Frustration among 13 commuting Pauli strings on six qubits

Each site has a spin ½ with Pauli matrices X, Y, Z, and a string is a product of these. Using the relations among its commuting terms, find the lowest eigenvalue E₀ of
  (a) H = X₁Z₂ + X₁X₃ − X₁Z₄ + X₁X₆ − Z₂X₃ − Z₂Z₄ + Z₂Z₅ − Z₂X₆ − X₃Z₄ − X₃Z₅ − Z₄Z₅ − Z₄X₆ − Z₅X₆
  (b) H = −2Z₁Z₂ + Z₁Z₄ + Z₁X₅ + 2Z₁X₆ + Z₂Y₃ − 2Z₂Z₄ − Z₂X₅ + 2Z₂X₆ − 2Y₃Z₄ + 2Y₃X₆ + 2Z₄X₆ − 2Z₁Z₂Y₃X₆ + 2Z₂Y₃Z₄X₅
  (c) H = −2Z₁X₂ + 5Z₁X₃ − 4Z₁X₄ − 3Z₁X₅ − 2Z₁Z₆ − 2X₂X₃ − 3X₂X₄ − 4X₂X₅ − 3X₃X₄ + 5X₃X₅ − 5X₃Z₆ − 4X₄X₅ − 3X₄Z₆
  (d) H = Z₁X₂ − 2Z₁X₃ + Z₁X₄ − Z₁Z₅ − Z₁X₆ − 2X₂Z₅ − X₂X₆ + X₃X₄ − X₃Z₅ − X₃X₆ − X₄Z₅ − X₄X₆ − Z₅X₆

(a) Give each string the sign that H favours: g₁ = −X₁Z₂, g₂ = −X₁X₃, g₃ = X₁Z₄, g₄ = −X₁X₆, g₅ = Z₂X₃, g₆ = Z₂Z₄, g₇ = −Z₂Z₅, g₈ = Z₂X₆, g₉ = X₃Z₄, g₁₀ = X₃Z₅, g₁₁ = Z₄Z₅, g₁₂ = Z₄X₆, g₁₃ = Z₅X₆. With the projectors uₖ = (1 − gₖ)/2,
  H = −13 + 2u₁ + 2u₂ + 2u₃ + 2u₄ + 2u₅ + 2u₆ + 2u₇ + 2u₈ + 2u₉ + 2u₁₀ + 2u₁₁ + 2u₁₂ + 2u₁₃.

Where a product is −1, at least one factor is −1. Among the frustrated products are
  g₂g₃g₉ = (−X₃Z₄)(X₃Z₄) = −1, so u₂ + u₃ + u₉ ≥ 1
  g₇g₈g₁₃ = (−Z₅X₆)(Z₅X₆) = −1, so u₇ + u₈ + u₁₃ ≥ 1
With weights 2 and 2 they add up to 2u₂ + 2u₃ + 2u₇ + 2u₈ + 2u₉ + 2u₁₃ ≥ 4. No coefficient exceeds H's, so E₀ ≥ −13 + 4 = −9.

The strings g₁, g₂, g₃, g₄ and g₇ are independent, so some state has g₁ = g₂ = g₄ = 1, g₃ = g₇ = −1. In it
  g₅ = g₁g₂ = 1
  g₆ = −g₁g₃ = 1
  g₈ = g₁g₄ = 1
  g₉ = −g₂g₃ = 1
  g₁₀ = −g₁g₂g₇ = 1
  g₁₁ = g₁g₃g₇ = 1
  g₁₂ = −g₃g₄ = 1
  g₁₃ = −g₁g₄g₇ = 1
It pays for g₃ and g₇, and has energy −13 + 2 + 2 = −9. The bounds meet, so E₀ = −9.

(b) Let g₁ = Z₁Z₂, g₂ = −Z₁Z₄, g₃ = −Z₁X₅, g₄ = −Z₁X₆, g₅ = −Z₂Y₃, g₆ = Z₂Z₄, g₇ = Z₂X₅, g₈ = −Z₂X₆, g₉ = Y₃Z₄, g₁₀ = −Y₃X₆, g₁₁ = −Z₄X₆, g₁₂ = Z₁Z₂Y₃X₆, g₁₃ = −Z₂Y₃Z₄X₅. Then
  H = −22 + 4u₁ + 2u₂ + 2u₃ + 4u₄ + 2u₅ + 4u₆ + 2u₇ + 4u₈ + 4u₉ + 4u₁₀ + 4u₁₁ + 4u₁₂ + 4u₁₃.

Among the frustrated products are
  g₁g₁₀g₁₂ = (−Z₁Z₂Y₃X₆)(Z₁Z₂Y₃X₆) = −1, so u₁ + u₁₀ + u₁₂ ≥ 1
  g₂g₄g₁₁ = (Z₄X₆)(−Z₄X₆) = −1, so u₂ + u₄ + u₁₁ ≥ 1
  g₅g₆g₉ = (−Y₃Z₄)(Y₃Z₄) = −1, so u₅ + u₆ + u₉ ≥ 1
  g₇g₉g₁₃ = (Z₂Y₃Z₄X₅)(−Z₂Y₃Z₄X₅) = −1, so u₇ + u₉ + u₁₃ ≥ 1
With weights 4, 2, 2 and 2 they add up to 4u₁ + 2u₂ + 2u₄ + 2u₅ + 2u₆ + 2u₇ + 4u₉ + 4u₁₀ + 2u₁₁ + 4u₁₂ + 2u₁₃ ≥ 10, so E₀ ≥ −22 + 10 = −12.

The strings g₁, g₂, g₃, g₄ and g₅ are independent, so some state has g₁ = g₃ = g₄ = 1, g₂ = g₅ = −1. In it
  g₆ = −g₁g₂ = 1
  g₇ = −g₁g₃ = −1
  g₈ = g₁g₄ = 1
  g₉ = g₁g₂g₅ = 1
  g₁₀ = −g₁g₄g₅ = 1
  g₁₁ = −g₂g₄ = 1
  g₁₂ = g₄g₅ = −1
  g₁₃ = g₂g₃g₅ = 1
It pays for g₂, g₅, g₇ and g₁₂, and has energy −22 + 2 + 2 + 2 + 4 = −12. The bounds meet, so E₀ = −12.

(c) Let g₁ = Z₁X₂, g₂ = −Z₁X₃, g₃ = Z₁X₄, g₄ = Z₁X₅, g₅ = Z₁Z₆, g₆ = X₂X₃, g₇ = X₂X₄, g₈ = X₂X₅, g₉ = X₃X₄, g₁₀ = −X₃X₅, g₁₁ = X₃Z₆, g₁₂ = X₄X₅, g₁₃ = X₄Z₆. Then
  H = −45 + 4u₁ + 10u₂ + 8u₃ + 6u₄ + 4u₅ + 4u₆ + 6u₇ + 8u₈ + 6u₉ + 10u₁₀ + 10u₁₁ + 8u₁₂ + 6u₁₃.

Among the frustrated products are
  g₂g₅g₁₁ = (−X₃Z₆)(X₃Z₆) = −1, so u₂ + u₅ + u₁₁ ≥ 1
  g₆g₈g₁₀ = (X₃X₅)(−X₃X₅) = −1, so u₆ + u₈ + u₁₀ ≥ 1
  g₉g₁₀g₁₂ = (−X₄X₅)(X₄X₅) = −1, so u₉ + u₁₀ + u₁₂ ≥ 1
  g₂g₃g₁₁g₁₃ = (−X₃X₄)(X₃Z₆)(X₄Z₆) = (−X₄Z₆)(X₄Z₆) = −1, so u₂ + u₃ + u₁₁ + u₁₃ ≥ 1
With weights 4, 4, 6 and 6 they add up to 10u₂ + 6u₃ + 4u₅ + 4u₆ + 4u₈ + 6u₉ + 10u₁₀ + 10u₁₁ + 6u₁₂ + 6u₁₃ ≥ 20, so E₀ ≥ −45 + 20 = −25.

The strings g₁, g₂, g₃, g₄ and g₅ are independent, so some state has g₁ = g₂ = g₃ = g₄ = g₅ = 1. In it
  g₆ = −g₁g₂ = −1
  g₇ = g₁g₃ = 1
  g₈ = g₁g₄ = 1
  g₉ = −g₂g₃ = −1
  g₁₀ = g₂g₄ = 1
  g₁₁ = −g₂g₅ = −1
  g₁₂ = g₃g₄ = 1
  g₁₃ = g₃g₅ = 1
It pays for g₆, g₉ and g₁₁, and has energy −45 + 4 + 6 + 10 = −25. The bounds meet, so E₀ = −25.

(d) Let g₁ = −Z₁X₂, g₂ = Z₁X₃, g₃ = −Z₁X₄, g₄ = Z₁Z₅, g₅ = Z₁X₆, g₆ = X₂Z₅, g₇ = X₂X₆, g₈ = −X₃X₄, g₉ = X₃Z₅, g₁₀ = X₃X₆, g₁₁ = X₄Z₅, g₁₂ = X₄X₆, g₁₃ = Z₅X₆. Then
  H = −15 + 2u₁ + 4u₂ + 2u₃ + 2u₄ + 2u₅ + 4u₆ + 2u₇ + 2u₈ + 2u₉ + 2u₁₀ + 2u₁₁ + 2u₁₂ + 2u₁₃.

Among the frustrated products are
  g₁g₄g₆ = (−X₂Z₅)(X₂Z₅) = −1, so u₁ + u₄ + u₆ ≥ 1
  g₃g₅g₁₂ = (−X₄X₆)(X₄X₆) = −1, so u₃ + u₅ + u₁₂ ≥ 1
  g₈g₉g₁₁ = (−X₄Z₅)(X₄Z₅) = −1, so u₈ + u₉ + u₁₁ ≥ 1
With weights 2, 2 and 2 they add up to 2u₁ + 2u₃ + 2u₄ + 2u₅ + 2u₆ + 2u₈ + 2u₉ + 2u₁₁ + 2u₁₂ ≥ 6, so E₀ ≥ −15 + 6 = −9.

The strings g₁, g₂, g₃, g₄ and g₅ are independent, so some state has g₁ = −1, g₂ = g₃ = g₄ = g₅ = 1. In it
  g₆ = −g₁g₄ = 1
  g₇ = −g₁g₅ = 1
  g₈ = g₂g₃ = 1
  g₉ = g₂g₄ = 1
  g₁₀ = g₂g₅ = 1
  g₁₁ = −g₃g₄ = −1
  g₁₂ = −g₃g₅ = −1
  g₁₃ = g₄g₅ = 1
It pays for g₁, g₁₁ and g₁₂, and has energy −15 + 2 + 2 + 2 = −9. The bounds meet, so E₀ = −9.